Moment hierarchy for the spin-1/2 XXZ model on the bilayer triangular lattice, J = (1, 0.5), Δ = 2

Spins 1/2 with Pauli matrices X, Y, Z sit on the infinite bilayer triangular lattice. Its 2D cell has two sites (A1, A2), and A1(1,0) is A1 shifted by (1,0) cells. Each cell's seven bonds form two symmetry classes:
class 1, J₁ = 1: A1–A1(1,0), A1–A1(0,1), A1–A1(1,−1), A2–A2(1,0), A2–A2(0,1), A2–A2(1,−1) (in a layer, making separate nets)
class 2, J₂ = 0.5: A1–A2 (rungs, making dimers)
H = Σ J (XᵢXⱼ + YᵢYⱼ + Δ ZᵢZⱼ) counts each bond once, with Δ = 2. Bound the ground-state energy per site, e.

Bounds and proved ranges are rounded outwards (lower ends down, upper ends up). Gaps and percentages come from the printed numbers.

Let t₁, t₂ be the means of ⟨XX + YY⟩ over each class and z₁, z₂ those of ⟨ZZ⟩ over each class. Then e = 3t₁ + 0.25 t₂ + 6z₁ + 0.5 z₂. Averaged over spin rotations about z, a bond has ⟨XX⟩ = ⟨YY⟩ = t/2. One bond splits into blocks with ZZ = −1 and 1, with levels −4, 0, 2 in class 1; −2, 0, 1 in class 2. Term by term, e ≥ −3 × 4 − (1/2) × 2 = −13.0000.

Any state bounds e from above. These repeat a unit along the given cell vectors, perhaps with commuting or disjoint gates on top, so that interval arithmetic can evaluate them on the infinite lattice.
optimized unit | repeated by | e ≤
six unentangled spins | (1,1) (1,−2) | −2.7450
six spins with 21 commuting gates exp(−iθSᶻSᶻ), one a bond, in local axes | (1,1) (1,−2) | −3.1798
two 12-site clusters | (3,0) (2,−4) | −3.0516
two 12-site clusters joined by six 4-site gates | (3,0) (2,−4) | −3.1818

The matrix ⟨P†Q⟩ over any list of operators is positive semidefinite in every state. A ground state averaged over symmetries keeps its energy, so entries can be equated under translations and 24 point operations, and many vanish or coincide by spin symmetries and time reversal. Optimizing over the remaining entries, or moments, is a semidefinite program, whose dual certificate is verified in interval arithmetic. The list is centred on A1, with 1 included, and reach is the sum of an operator's sites' distances from the centre, in bonds. For example, with A1, A1(1,0), A2, A1(−1,0) as sites 0 to 3, the matrix's real part includes
P \ Q | X₀ | X₁ | X₂ | iZ₀Y₂ | iZ₀Y₃
X₀ | 1 | (1/2)t₁ | (1/2)t₂ | (1/2)t₂ | (1/2)t₁
X₁ | (1/2)t₁ | 1 | ⟨X₁X₂⟩ | 0 | 0
X₂ | (1/2)t₂ | ⟨X₁X₂⟩ | 1 | −z₂ | 0
iZ₀Y₂ | (1/2)t₂ | 0 | −z₂ | 1 | ⟨X₁X₂⟩
iZ₀Y₃ | (1/2)t₁ | 0 | 0 | ⟨X₁X₂⟩ | 1

rung | operators added (how many) | moments | e ≥ | relative gap to −3.1818 | uncertified t₁, t₂, z₁, z₂ | seconds
1 | X, Y, Z to reach 1 (24); H's own bond strings to reach 1 (21) | 10 | −4.5732 | 44% | −0.53, −0.56, −0.41, −0.71 | <0.1
2 | X, Y, Z to reach 2 (78); H's own bond strings to reach 2 (39) | 50 | −4.4067 | 38% | −0.64, −0.94, −0.33, −0.51 | <0.1
3 | other Pauli strings on bonds to reach 2 (78) | 71 | −3.9304 | 24% | −0.49, −0.69, −0.33, −0.57 | <0.1
4 | products of spins two steps apart to reach 2 (297) | 393 | −3.8027 | 20% | −0.46, −0.62, −0.33, −0.58 | 0.5
5 | three-spin products to reach 2 (567) | 393 | −3.7282 | 17% | −0.47, −0.63, −0.31, −0.57 | 0.8
6 | X, Y, Z to reach 4 (294); H's own bond strings to reach 4 (183); other Pauli strings on bonds to reach 4 (366); products of spins two steps apart to reach 3 (621) | 3304 | −3.5981 | 13% | −0.43, −0.57, −0.31, −0.58 | 29
Three-spin products live on connected triples.

Starting from rung 5's −3.7282, each group of operators is either dropped or extended by one shell, and the extensions' gains were used to choose rung 6:
operators | e ≥ if dropped | next reach (how many) | moments | e ≥ if extended
X, Y, Z | −3.7282 | 3 (168) | 948 | −3.6958
H's own bond strings | −3.7282 | 3 (129) | 667 | −3.6835
other Pauli strings on bonds | −3.7282 | 3 (258) | 708 | −3.6422
products of spins two steps apart | −3.7706 | 3 (621) | 1049 | −3.6703
three-spin products | −3.8027 | not run | – | –
Dropping three-spin products costs most, 0.0745 or 14% of that rung's gap. Of the extensions that were run, that of other Pauli strings on bonds gains most, 0.086 or 16% of that rung's gap. Adding other Pauli strings on bonds gained 0.4763 at first, but none of that is lost by dropping them now.

Rung 6 raises the −13.0000 found by hand to −3.5981, with a separate certificate that isn't printed. So −3.5981 ≤ e ≤ −3.1818, which is 0.4368 to 0.8531 below the unentangled state's −2.7450. Diagonalizing 16 sites with periods (3,−2) (1,2) gives an uncertified −3.0129, which the upper bound rules out for the infinite lattice. Minimizing and maximizing a mean under rung 5 and e ≤ −3.1818 bounds it too.
symmetry-averaged mean | rung 6, uncertified | best trial state | proved range
t₁ | −0.432 | −0.366 | −0.594 to −0.149
t₂ | −0.567 | −0.291 | −1.491 to 0.973
z₁ | −0.312 | −0.297 | not run
z₂ | −0.578 | −0.465 | −0.966 to 0.497
XX on A1–A2(1,0) (2 steps) | 0.090 | not run | −0.180 to 0.240
XX on A1–A1(1,1) (2 steps) | 0.163 | not run | −0.147 to 0.436
XX on A1–A2(1,1) (3 steps) | −0.159 | not run | −0.576 to 0.529
XX on A1–A2(2,0) (3 steps) | 0.061 | not run | not run
XX on A1–A2(2,1) (4 steps) | 0.086 | not run | not run

At other values of Δ, rung 5 and a state with commuting gates, its repeating unit and angles chosen afresh for each row, give these bounds, beside the rung's uncertified means:
Δ | e ≥ | e ≤ | relative gap | t₁ | t₂ | z₁ | z₂ | XX on A1–A2(1,0)
0.5 | −2.3080 | −2.0067 | 15% | −0.57 | −0.93 | −0.21 | −0.25 | 0.20
1 | −2.7019 | −2.2265 | 21% | −0.54 | −0.77 | −0.27 | −0.39 | 0.15
1.5 | −3.1962 | −2.6865 | 19% | −0.49 | −0.67 | −0.30 | −0.51 | 0.12
2.5 | −4.2769 | −3.6976 | 16% | −0.45 | −0.61 | −0.32 | −0.61 | 0.10
3 | −4.8367 | −4.2345 | 14% | −0.43 | −0.60 | −0.32 | −0.64 | 0.10
4 | −5.9787 | −5.3514 | 12% | −0.40 | −0.61 | −0.33 | −0.70 | 0.09